Energy bounds for the spin-3/2 XX–Heisenberg chain with nickel-mean bonds

An infinite chain has spins Sₙ of length 3/2 (ħ = 1). A bond of type A adds SˣₙSˣₙ₊₁ + SʸₙSʸₙ₊₁ to H, and one of type B adds 0.5 Sₙ·Sₙ₊₁. The letters are those of the infinite word that A → ABBB, B → A generates. Bound the ground-state energy per site, e.

Bounds are rounded outwards (lower ones down, upper ones up). Gaps come from the printed bounds.

The word begins ABBBAAAABBBABBBABBBABBBA. The letter counts transform by [[1, 1], [3, 0]], with leading eigenvalue (1 + √13)/2, so A and B have frequencies (−1 + √13)/6 and (7 − √13)/6. Counting longer words in the substituted ones gives theirs likewise. Share each term equally among the windows of three spins that hold it. H is the sum of the windows' operators, so e is at least the mean of their lowest levels.

bonds | frequency | operator | lowest level
AA | (−5 + 2√13)/9 | 0.5 (Sˣ₁Sˣ₂ + Sʸ₁Sʸ₂) + 0.5 (Sˣ₂Sˣ₃ + Sʸ₂Sʸ₃) | −2.5443
AB | (7 − √13)/18 | 0.5 (Sˣ₁Sˣ₂ + Sʸ₁Sʸ₂) + 0.25 S₂·S₃ | −2.0071
BA | (7 − √13)/18 | 0.25 S₁·S₂ + 0.5 (Sˣ₂Sˣ₃ + Sʸ₂Sʸ₃) | −2.0071
BB | (7 − √13)/9 | 0.25 S₁·S₂ + 0.25 S₂·S₃ | −1.5

So e ≥ −1.9479.

On four spins equal shares give −1.9376. Shares may depend on the word, if they still add up along the chain. These optimized and rounded ones do better:

bonds | frequency | operator | lowest level
AAA | (−10 + 4√13)/27 | 0.2 (Sˣ₁Sˣ₂ + Sʸ₁Sʸ₂) + 0.6 (Sˣ₂Sˣ₃ + Sʸ₂Sʸ₃) + 0.2 (Sˣ₃Sˣ₄ + Sʸ₃Sʸ₄) | −2.50695
AAB | (−5 + 2√13)/27 | 0.2 (Sˣ₁Sˣ₂ + Sʸ₁Sʸ₂) + 0.6 (Sˣ₂Sˣ₃ + Sʸ₂Sʸ₃) + 0.2 S₃·S₄ | −2.56804
ABB | (7 − √13)/18 | 0.2 (Sˣ₁Sˣ₂ + Sʸ₁Sʸ₂) + 0.2 S₂·S₃ + 0.1 S₃·S₄ | −1.37345
BAA | (−5 + 2√13)/27 | 0.2 S₁·S₂ + 0.6 (Sˣ₂Sˣ₃ + Sʸ₂Sʸ₃) + 0.2 (Sˣ₃Sˣ₄ + Sʸ₃Sʸ₄) | −2.56804
BAB | (31 − 7√13)/54 | 0.2 S₁·S₂ + 0.6 (Sˣ₂Sˣ₃ + Sʸ₂Sʸ₃) + 0.2 S₃·S₄ | −2.63504
BBA | (7 − √13)/18 | 0.1 S₁·S₂ + 0.2 S₂·S₃ + 0.2 (Sˣ₃Sˣ₄ + Sʸ₃Sʸ₄) | −1.37345
BBB | (7 − √13)/18 | 0.1 S₁·S₂ + 0.3 S₂·S₃ + 0.1 S₃·S₄ | −1.51063

So e ≥ −1.9153.

From above, cut the chain into blocks in symmetrized ground states, so that cut bonds average to zero. For example, open blocks have ground energies −2.803 for A, −1.875 for B, −7.553 for AAA, −6.474 for AAB, −5.496 for ABB, −5.403 for BAB and −4.591 for BBB. Optimized cuts give e ≤ −1.169 for blocks of up to 2 spins, −1.474 for 4, −1.615 for 6 and −1.663 for 8. With up to six, the main blocks are BBABB (21% of the spins), ABBBA (21%) and BAAAA (18%). After 8 substitutions A and B become blocks of 1159 and 508 spins that tile the chain with the frequencies of A and B. On them, matrix-product states of bond dimension 16 have energies of at most −2120.62 and −923.47, so the mean energy over the mean length gives e ≤ −1.825.

In the optimized lower bounds below, each window may pass to the next any operator on their common spins, which can beat the shares printed above. A gap is the distance to −1.825, as a fraction of |e| ≈ 1.825.

spins | words | equal shares | gap | optimized | gap | time
3 | 4 | −1.9479 | 6.7% | −1.941 | 6.4% | 0.4 s
4 | 7 | −1.9376 | 6.2% | −1.904 | 4.3% | 5 s

Hence −1.904 ≤ e ≤ −1.825. The lower bound comes from the optimized windows of four spins in this table, by a separate certificate that is not printed.